Is there a complete gap above band 1 of a tetragonal lattice with space group P4/mmm?

An atom in the infinite continuum has H = −∇² + V with

V = −0.8 cos z − (cos x cos z + cos y cos z).

The coordinates are the phases bᵢ·r of the cell's reciprocal basis, so ∇² = ∂x² + ∂y² + 0.75∂z², with energies in units of ħ²b₁²/2m. Reciprocal vectors G = (h, j, l) have integer entries, and |G|² = h² + j² + 0.75l². Bound Δ = min E₂(k) − max E₁(k), over the whole Brillouin zone of the primitive cell.

Bounds are rounded outwards (lower ones down, upper ones up), and squared distances are rounded up. Percentages and bounds on Δ come from the printed numbers, unless marked “before rounding” or “by slope”.

Term by term, V ≥ v = −(0.8×1 + 1×2) = −2.8. Treated as separate oscillators (uncertified), the wells give Δ ≈ 1.3.

well at (in units of π) | per primitive cell | V | curvatures κ | quanta √(2κ) | lowest level
(0, 0, 0) | 1 | −2.80 | 1.00, 1.00, 2.10 | 1.41, 1.41, 2.05 | −0.37
(1, 1, 1) | 1 | −1.20 | 0.900, 1.00, 1.00 | 1.34, 1.41, 1.41 | 0.88

Symmetry and time reversal leave 1/16 of the zone, a polyhedron with corners Γ = (0, 0, 0), Z = (0, 0, 1/2), X = (1/2, 0, 0), R = (1/2, 0, 1/2), M = (1/2, 1/2, 0) and A = (1/2, 1/2, 1/2), where |k|² ≤ 11/16. Plane waves up to a cutoff give upper bounds. On the rest H(k) ≥ d(G) = (|G| − |k|max)² − 2.8. If every d exceeds 0.4, subtracting Σ V|G⟩⟨G|V/(d − 0.4) over them (Schur) gives a lower matrix, whose levels below 0.4 are lower bounds at every k. Where a coarse search puts the edges, the two matrices give:

G² up to | waves | least d | E₁ at A | E₂ at X
3 | 29 | (√4 − 0.829)² − 2.8 ≈ −1.4 | ≤ −0.473, no lower bound | ≤ 0.015, no lower bound
5.75 | 81 | (√6.75 − 0.829)² − 2.8 ≈ 0.3 | ≤ −0.633, no lower bound | ≤ −0.034, no lower bound
9.75 | 147 | (√10 − 0.829)² − 2.8 ≈ 2.6 | [−0.6610, −0.6558] | [−0.04010, −0.03909]
14.75 | 277 | (√15.75 − 0.829)² − 2.8 ≈ 7.1 | [−0.65800, −0.65789] | [−0.039463, −0.039444]

With 277 waves, the symmetry points and corners show that Δ ≤ −0.039 + 0.658 = 0.619:

k | levels for V = 0 | E₁ | E₂
Γ | 0, 3/4 (×2) | [−0.766, −0.765] | [0.310, 0.311]
Z | 3/16 (×2) | [−0.761, −0.760] | [0.259, 0.260]
X | 1/4 (×2) | [−0.712, −0.711] | [−0.040, −0.039]
R | 7/16 (×4) | [−0.709, −0.708] | [0.002, 0.003]
M | 1/2 (×4) | [−0.660, −0.659] | [0.051, 0.052]
A | 11/16 (×8) | [−0.658, −0.657] | [0.066, 0.067]

In between, use that H(k) − |k|² is affine in k. Cut the domain into eight cells and freeze the lowest state of each centre. Its energy is at least E₁ and convex in k, so the corners prove E₁ ≤ −0.520:

corners (worst 6 cells) | top Ritz value there
(1/4, 1/4, 1/4), X, R, A | −0.660, −0.609, −0.652, −0.520
(1/4, 1/4, 1/4), X, M, A | −0.660, −0.596, −0.580, −0.530
(1/4, 1/4, 1/4), (1/4, 1/4, 1/2), R, A | −0.668, −0.690, −0.636, −0.557
(1/4, 1/4, 0), X, M, (1/4, 1/4, 1/4) | −0.694, −0.639, −0.558, −0.670
Γ, Z, R, (1/4, 1/4, 1/4) | −0.667, −0.707, −0.574, −0.685
Γ, X, R, (1/4, 1/4, 1/4) | −0.655, −0.636, −0.584, −0.684

For E₂, cut the domain afresh, and in each cell add to the lower matrix a large multiple of the projector on the centre's lowest state. That has rank one, so the least eigenvalue μ is still at most E₂. For any point c, μ − |k − c|² is concave in k, so its least value at the corners bounds the whole cell. With rounded entries this gives E₂ ≥ −0.131:

corners (worst 6 cells) | μ there | c | squared distance to c | least difference
(1/4, 1/4, 1/4), X, M, A | 0.092, −0.046, 0.000, 0.014 | (0.5, 0.22, 0.22) | 0.065, 0.085, 0.115, 0.138 | −0.131
(1/4, 1/4, 1/4), Z, R, A | 0.131, 0.257, −0.044, −0.067 | (0.5, 0.27, 0.5) | 0.110, 0.323, 0.073, 0.053 | −0.120
(1/4, 1/4, 0), X, M, (1/4, 1/4, 1/4) | 0.100, −0.062, −0.039, 0.123 | (0.5, 0.23, 0) | 0.063, 0.053, 0.073, 0.110 | −0.115
Γ, X, R, (1/4, 1/4, 1/4) | 0.296, −0.083, −0.046, 0.127 | (0.5, 0, 0.2) | 0.280, 0.030, 0.068, 0.127 | −0.114
Γ, X, (1/4, 1/4, 0), (1/4, 1/4, 1/4) | 0.306, −0.108, 0.105, 0.125 | X | 0.250, 0, 0.125, 0.172 | −0.108
Γ, Z, R, (1/4, 1/4, 1/4) | 0.305, 0.244, −0.097, 0.116 | (0.48, 0, 0.48) | 0.404, 0.231, 0.001, 0.156 | −0.099

Conversely, E₁ ≥ −0.6580 at A and E₂ ≤ −0.039444 at X, so Δ ≤ 0.618556. The slack is the distance to that, as a share of its size. Now bisect the worst cell repeatedly, each half keeping its parent's bound if that is better. Here the corner values and distances aren't rounded. For comparison, the last column uses only that √(E + 2.8) has slope at most 1 in k, with at least as many cells.

cells | max E₁ ≤ | min E₂ ≥ | Δ ≥ | slack | time | Δ ≥, by slope
3 + 3 | −0.435 | −0.177 | 0.258 | 58% | 0.2 s | −2.173
8 + 8 | −0.520 | −0.128 | 0.392 | 37% | 0.8 s | −1.528
40 + 40 | −0.631 | −0.049 | 0.582 | 5.9% | 4.3 s | −0.616
200 + 200 | −0.6570 | −0.0395 | 0.6175 | 0.17% | 21 s | −0.020

So 0.6175 ≤ Δ ≤ 0.618556, and the gap is complete. Before rounding, the cutoff's uncertainty in the two levels behind the upper bound makes up 13% of this interval. Discarding the cells whose bounds rule them out puts the minimum within 0.026 of X, up to symmetry. The oscillator estimate is about 2.1 times the gap.

The same proof at other depths gives:

V scaled by | max E₁ | min E₂ | Δ
0.25 | [0.426, 0.427] | [0.233, 0.235] | [−0.194, −0.191]
0.5 | [0.105, 0.106] | [0.184, 0.186] | [0.078, 0.081]
0.75 | [−0.260, −0.259] | [0.095, 0.097] | [0.354, 0.357]
1 | [−0.6580, −0.6570] | [−0.0395, −0.039444] | [0.6175, 0.618556]

The gap opens between 0.25 and 0.5 times this depth.